Hydrogen in a hard sphere with an electric field and a magnetic field

In atomic units and without spin, H = ½(p + A)² − 1/r + 3z, with A = 2(−y, x, 0), in the continuum ball r < 2, with ψ = 0 at its wall. Enclose E, the lowest level with L_z = 0. Levels are counted within that sector.

Bounds are rounded outwards (lower ones and floors down, upper ones up). Gaps come from the printed numbers.

Split off U = 3z + 2(x² + y²), which is at least −6 in the ball. The rest, including 2L_z, separates, and local energies bound its first levels:
level | orbital | at least | with U = −6
1 | 1s | −0.126 | −6.126
2 | 2p | 1.576 | −4.424
3 | 3d | 3.327 | −2.673
4 | 2s | 3.327 | −2.673
5 | 4f | 5.342 | −0.658
6 | 3p | 6.269 | 0.269
7 | 5g | 7.646 | 1.646
8 | 4d | 9.314 | 3.314

Try f = (2 − r)Y(0, 0), where Y(ℓ, m) are normalized spherical harmonics with Condon–Shortley signs.
  zY(0, 0) = r[(√3/3)Y(1, 0)], and ⟨r⟩ = 1.
  (x² + y²)Y(0, 0) = r²[(2/3)Y(0, 0) − (2√5/15)Y(2, 0)], and ⟨r²⟩ = 8/7.
With ⟨½p²⟩ = 5/4 and ⟨1/r⟩ = 5/4, E ≤ 1.25 − 1.25 + 32/21 ≤ 1.524, and the variance is 7.128. Temple's bound E ≥ ⟨H⟩ − variance/(ρ − ⟨H⟩) needs a floor ρ under level 2 but above ⟨H⟩, and −4.424 is too low.

To raise it, replace U by sU − 6(1 − s), so that every level rises with s. A floor ρ for one level then stays valid at larger s. There, each negative root of (H − ρ)v = μ(H − ρ)²v in a basis gives a floor ρ + 1/μ for one of the levels below (Lehmann). With 105 polynomials, and each s chosen beforehand from their Ritz values:
s | floor used | new floors, from level 1 | seconds, given the matrices
0.2 | 3.314 for level 8 | −4.768, −3.063, −1.267, −1.013, 0.894, 1.690, 3.247 | 0.006
0.4 | 3.247 for level 7 | −3.555, −1.819, 0.181, 0.556, 2.407, 3.108 | 0.005
0.45 | 3.108 for level 6 | −3.273, −1.522, 0.543, 0.936, 2.781 | 0.004
0.65 | 2.781 for level 5 | −2.226, −0.371, 1.958, 2.410 | 0.005
0.7 | 2.410 for level 4 | −1.982, −0.090, 2.298 | 0.005
1 | 2.298 for level 3 | −0.653, 1.559 | 0.005
With ρ = 1.559 as the floor for level 2, the single function f gives about 1.52381 − 7.128/0.03519, so E ≥ −202. Four orthogonal functions, each normalized, do better:
function | row of H | row of H² | coefficient
(2 − r)Y(0, 0) | 1.52, 1.85, −0.82, 0 | 9.45, 8.99, −3.83, −3.57 | 10
r(2 − r)Y(1, 0) | 1.85, 3.08, 2.00, −0.96 | 8.99, 23.35, 14.33, −8.24 | −7
r²(2 − r)Y(2, 0) | −0.82, 2.00, 5.69, 2.17 | −3.83, 14.33, 56.74, 27.59 | 3
r³(2 − r)Y(3, 0) | 0, −0.96, 2.17, 8.44 | −3.57, −8.24, 27.59, 113.88 | −1
That mixture has ⟨H⟩ ≈ −56.09/159 ≈ −0.35, ⟨H²⟩ ≈ 413.93/159 ≈ 2.60 and variance 2.48, so −1.7 ≤ E ≤ −0.3.

Lehmann's lower bound is Temple's for the best mixture. Here it and Ritz's upper bound use polynomials in r, x, y and z that vanish at the wall, and Δ ≈ 2.21 is the distance to level 2.
degree | functions | Lehmann from 1.559 | Ritz | gap/Δ | seconds, given the matrices
1 | 1 | −202 | 2 | 92 | 0.002
2 | 3 | −2.0 | 0.2 | 1.0 | 0.003
3 | 6 | −0.90 | −0.36 | 0.24 | 0.003
4 | 10 | −0.71 | −0.56 | 0.068 | 0.003
5 | 15 | −0.661 | −0.631 | 0.014 | 0.003
7 | 28 | −0.65247 | −0.65160 | 3.9e-4 | 0.003
9 | 45 | −0.652262 | −0.652183 | 3.6e-5 | 0.004
11 | 66 | −0.6521934 | −0.6521915 | 8.6e-7 | 0.005
The first floor, −4.424, is below E itself.

The best function has ⟨z⟩ ≈ −0.878 (f has 0) and ⟨x² + y²⟩ ≈ 0.370 (f has 0.762), and its largest weights are 0.4599 on Y(0, 0), 0.3613 on Y(1, 0), 0.1374 on Y(2, 0), 0.0341 on Y(3, 0) and 0.0063 on Y(4, 0) (uncertified).

Scaling the applied fields:
factor | steps in s | level 2's floor before | after | lower | upper
0.1 | 1 | 0.976 | 1.574 | −0.12879 | −0.12878
0.3 | 1 | −0.224 | 1.394 | −0.16132 | −0.16131
0.7 | 3 | −2.624 | 1.357 | −0.36210 | −0.36209
1 | 6 | −4.424 | 1.559 | −0.65220 | −0.65219
1.3 | 9 | −6.224 | 1.580 | −1.04526 | −1.04525